Eight impenetrable particles of unequal masses

Point particles of masses 1, 3, 1, 2, 2, 2, 1 and 6 keep that order in a hard box of length 1. H = −Σ(1/mᵢ)∂ᵢ², and ψ vanishes at every contact, so this is a billiard in an 8-simplex. Bound its ground energy E, in units of π².

Bounds are rounded outwards (lower ones down, upper ones up). Percentages come from the printed bounds.

Equal masses m are free fermions with E = 204/m, and adding mass lowers E, so 34 ≤ E ≤ 204.

Let s₀, …, s₈ be the gaps. Their product φ is positive, and its local energy Hφ/φ, whose minimum is a lower bound (Barta), is 2/(s₀s₁) + 2/(3s₁s₂) + 2/(s₂s₃) + 1/(s₃s₄) + 1/(s₄s₅) + 1/(s₅s₆) + 2/(s₆s₇) + 1/(3s₇s₈). Apply AM–GM with the weights (8, 2, 7, 4, 5, 4, 7, 3)/40. The resulting monomial is least at s = (8, 10, 9, 11, 9, 9, 11, 10, 3)/80, so π²E ≥ 8×40³/(3³·6²·7¹⁴·8²⁴·9²⁷·10²⁵·11²²·18³)^(1/40), or E ≥ 73.55.

Dropping the kinetic energy of every (k + 1)-th particle turns it into a wall that may stand anywhere. A block between walls costs e/length², and by Hölder the blocks together cost at least (Σ∛e)³. Unequal blocks are triangles and tetrahedra, certified by finite elements. Their e and all cube roots are rounded down.

k | frozen particles | blocks' masses and e | cost
1 | 1, 3, 5, 7 | (3) 1/3; (2) 1/2; (2) 1/2; (6) 1/6 | (0.693 + 0.793 + 0.793 + 0.550)³ ≥ 22.64
1 | 2, 4, 6, 8 | (1) 1; (1) 1; (2) 1/2; (1) 1 | (1 + 1 + 0.793 + 1)³ ≥ 54.56
2 | 1, 4, 7 | (3, 1) 3.111; (2, 2) 5/2; (6) 1/6 | (1.459 + 1.357 + 0.550)³ ≥ 38.13
2 | 2, 5, 8 | (1) 1; (1, 2) 3.643; (2, 1) 3.643 | (1 + 1.538 + 1.538)³ ≥ 67.71
2 | 3, 6 | (1, 3) 3.111; (2, 2) 5/2; (1, 6) 2.475 | (1.459 + 1.357 + 1.352)³ ≥ 72.40
3 | 1, 5 | (3, 1, 2) 7.924; (2, 1, 6) 6.729 | (1.993 + 1.887)³ ≥ 58.41
3 | 2, 6 | (1) 1; (1, 2, 2) 9.163; (1, 6) 2.475 | (1 + 2.092 + 1.352)³ ≥ 87.76
3 | 3, 7 | (1, 3) 3.111; (2, 2, 2) 7; (6) 1/6 | (1.459 + 1.912 + 0.550)³ ≥ 60.28
3 | 4, 8 | (1, 3, 1) 10.83; (2, 2, 1) 9.163 | (2.212 + 2.092)³ ≥ 79.72

Each particle moves in k of its k + 1 rows, so E ≥ 22.64 + 54.56 ≥ 77.20, E ≥ (38.13 + 67.71 + 72.40)/2 ≥ 89.12 and E ≥ (58.41 + 87.76 + 60.28 + 79.72)/3 ≥ 95.39. From above, try Πsᵃ, with a power a for each gap.

gap | adjacent Σ1/m | a | Σ(1/m)/(2a − 1) | mean s
s₀ | 1 | 3/2 | 1/2 | 4/37 = 0.108
s₁ | 1 + 1/3 = 4/3 | 7/4 | 8/15 | 4.5/37 = 0.122
s₂ | 1/3 + 1 = 4/3 | 7/4 | 8/15 | 4.5/37 = 0.122
s₃ | 1 + 1/2 = 3/2 | 7/4 | 3/5 | 4.5/37 = 0.122
s₄ | 1/2 + 1/2 = 1 | 3/2 | 1/2 | 4/37 = 0.108
s₅ | 1/2 + 1/2 = 1 | 3/2 | 1/2 | 4/37 = 0.108
s₆ | 1/2 + 1 = 3/2 | 7/4 | 3/5 | 4.5/37 = 0.122
s₇ | 1 + 1/6 = 7/6 | 3/2 | 7/12 | 4/37 = 0.108
s₈ | 1/6 | 1 | 1/6 | 3/37 = 0.081

With Σ(2a + 1) = 37 and the fourth column's sum, Dirichlet's integral gives π²E ≤ 36×35×(271/60)/4. A polynomial factor improves on it:

degree | terms | E ≤ | excess over 95.39 | time
0 | 1 | 144.2 | 51% | 7 ms
1 | 9 | 141.6 | 48% | 7 ms
2 | 45 | 131.4 | 38% | 10 ms
3 | 165 | 128.2 | 34% | 60 ms

So 95.39 ≤ E ≤ 128.2, where the lower bound is that of k = 3. The last trial state has the mean gaps (0.107, 0.120, 0.122, 0.126, 0.111, 0.111, 0.125, 0.114, 0.064).